Ground-state bootstrap of a Kerr oscillator with two-photon driving

A bosonic mode a has, with no cut-off on the number of quanta,
  H = a†²a² + a†a − 2(a†² + a²) + 0.25(a†²a + a†a²).
Bound its lowest eigenvalue E₀ on both sides.

Bounds, including derived ones, are rounded outwards (lower ones down, upper ones up). Widths and growth factors come from the printed numbers, and keep two significant digits.

Means are taken in a ground state, averaged over complex conjugation, so they are real. The equation of motion is
  [a, H] = 2a†a² + 0.5a†a + 0.25a² − 4a† + a
For y(m, n) = ⟨a†ᵐaⁿ⟩, stationarity is the recursion
  2(m − n) y(m + 1, n + 1) + 0.25(m − 2n) y(m + 1, n) + 0.25(2m − n) y(m, n + 1) + 4n y(m + 1, n − 1) + (m − n)(m + n) y(m, n) − 4m y(m − 1, n + 1) − 0.25n(n − 1) y(m, n − 1) + 0.25m(m − 1) y(m − 1, n) + 2n(n − 1) y(m, n − 2) − 2m(m − 1) y(m − 2, n) = 0
Some of its first cases, as ⟨[O, H]⟩ = 0, are
  O = a: 2⟨a†a²⟩ + 0.25⟨a²⟩ + 0.5⟨a†a⟩ − 3⟨a⟩ = 0
  O = a²: 4⟨a†a³⟩ + 0.5⟨a³⟩ + ⟨a†a²⟩ + 4⟨a²⟩ − 8⟨a†a⟩ + 0.5⟨a⟩ − 4 = 0
  O = a†a²: 2⟨a†²a³⟩ + 0.75⟨a†²a²⟩ + 4⟨a³⟩ − 5⟨a†a²⟩ + 0.5⟨a†a⟩ − 4⟨a⟩ = 0
  O = a³: 6⟨a†a⁴⟩ + 0.75⟨a⁴⟩ + 1.5⟨a†a³⟩ + 9⟨a³⟩ − 12⟨a†a²⟩ + 1.5⟨a²⟩ − 12⟨a⟩ = 0
No operator lowers the ground energy, so ⟨O†[H, O]⟩ ≥ 0:
  O = a: −2⟨a†²a²⟩ − 0.75⟨a†a²⟩ + 4⟨a²⟩ − ⟨a†a⟩ ≥ 0
  O = a†: 2⟨a†²a²⟩ + 0.75⟨a†a²⟩ − 4⟨a²⟩ + 5⟨a†a⟩ + ⟨a⟩ + 1 ≥ 0
  O = a†a: −0.25⟨a†a²⟩ + 8⟨a²⟩ ≥ 0
  O = a²: −4⟨a†³a³⟩ − 1.5⟨a†²a³⟩ + 8⟨a†a³⟩ − 4⟨a†²a²⟩ − 0.5⟨a†a²⟩ + 4⟨a²⟩ ≥ 0
  O = a†²: 4⟨a†³a³⟩ + 1.5⟨a†²a³⟩ − 8⟨a†a³⟩ + 28⟨a†²a²⟩ + 7.5⟨a†a²⟩ − 20⟨a²⟩ + 40⟨a†a⟩ + 6⟨a⟩ + 8 ≥ 0

For a short certificate, H equals −3.466 + v†Gv, where the positive pivots of G's Gaussian elimination show that it is a sum of squares:
  v = (a², a†a, a, a†, 1), G = [0.8182, 0, 0.2988, 0, −1.25; 0, 0.1818, −0.3943, 0.3455, −0.4032; 0.2988, −0.3943, 0.9676, −0.75, 0.4213; 0, 0.3455, −0.75, 0.657, −0.7668; −1.25, −0.4032, 0.4213, −0.7668, 2.809], pivots ≈ 0.82, 0.18, 0.0033, 2.7×10⁻⁴, 0.0017
So E₀ ≥ −3.466.

By themselves, squares O†O with O above degree 2 add nothing, since their leading terms can't cancel. They count in the rows that impose both ⟨O†O⟩ ≥ 0 and ⟨O†[H, O]⟩ ≥ 0. The table has the least and greatest ⟨H⟩ that the constraints allow, for all O up to a degree, from exactly checked semidefinite duals. The width between them is relative to 0.0217, the best upper bound's gain over the best coherent state, whose energy is about −3.4153.

constraints | free moments | lower | upper | width | seconds
squares only | 8 | −3.4450 | none | — | 0.009
both, degree 2 | 7 | −3.4450 | −1.5862 | 86 | 0.02
both, degree 3 | 10 | −3.43711 | −3.1723 | 12 | 0.04
both, degree 4 | 13 | −3.436996080 | −3.43652 | 0.022 | 0.06
both, degree 5 | 16 | −3.4369960674 | −3.4369960673 | 4.6×10⁻⁹ | 0.1

A trial state with 70 oscillator states gives E₀ ≤ −3.4369960673. With constraints left out at degree 4, each bound's distance from the opposite end of the best interval, [−3.4369960674, −3.4369960673], grows by the factor in brackets:

restriction | lower | upper
O above degree 2 only annihilates | −3.43730 (×24000) | −3.1849 (×530)
O above degree 2 has at most one creation operator | −3.4370025 (×510) | −3.4095 (×58)
⟨O†[H, O]⟩ ≥ 0 only to degree 3, stationarity kept | −3.436996090 (×1.8) | −3.4353 (×3.6)
⟨O†O⟩ only to degree 3 | −3.437014 (×1400) | −3.3539 (×170)

With ⟨H⟩ at most the trial state's energy, the constraints bound other means, beside uncertified values.

mean of | certified at degree 4 | an optimum with squares only
a†a | [1.95407, 1.95408] | 1.92
a†²a² | [4.10330, 4.10331] | 4.08
a† + a | [−2.78393, −2.78392] | −2.73
a†² + a² | [4.03994, 4.03996] | 4.03

The best coherent state, rounded to a = −1.4, gives E₀ ≤ −3.4104. The ratio ⟨a†²a²⟩/⟨a†a⟩² is in [1.0746, 1.0747], so the quanta are bunched. The variance of i(a† − a) is in [0.8681, 0.8683], below the vacuum's 1.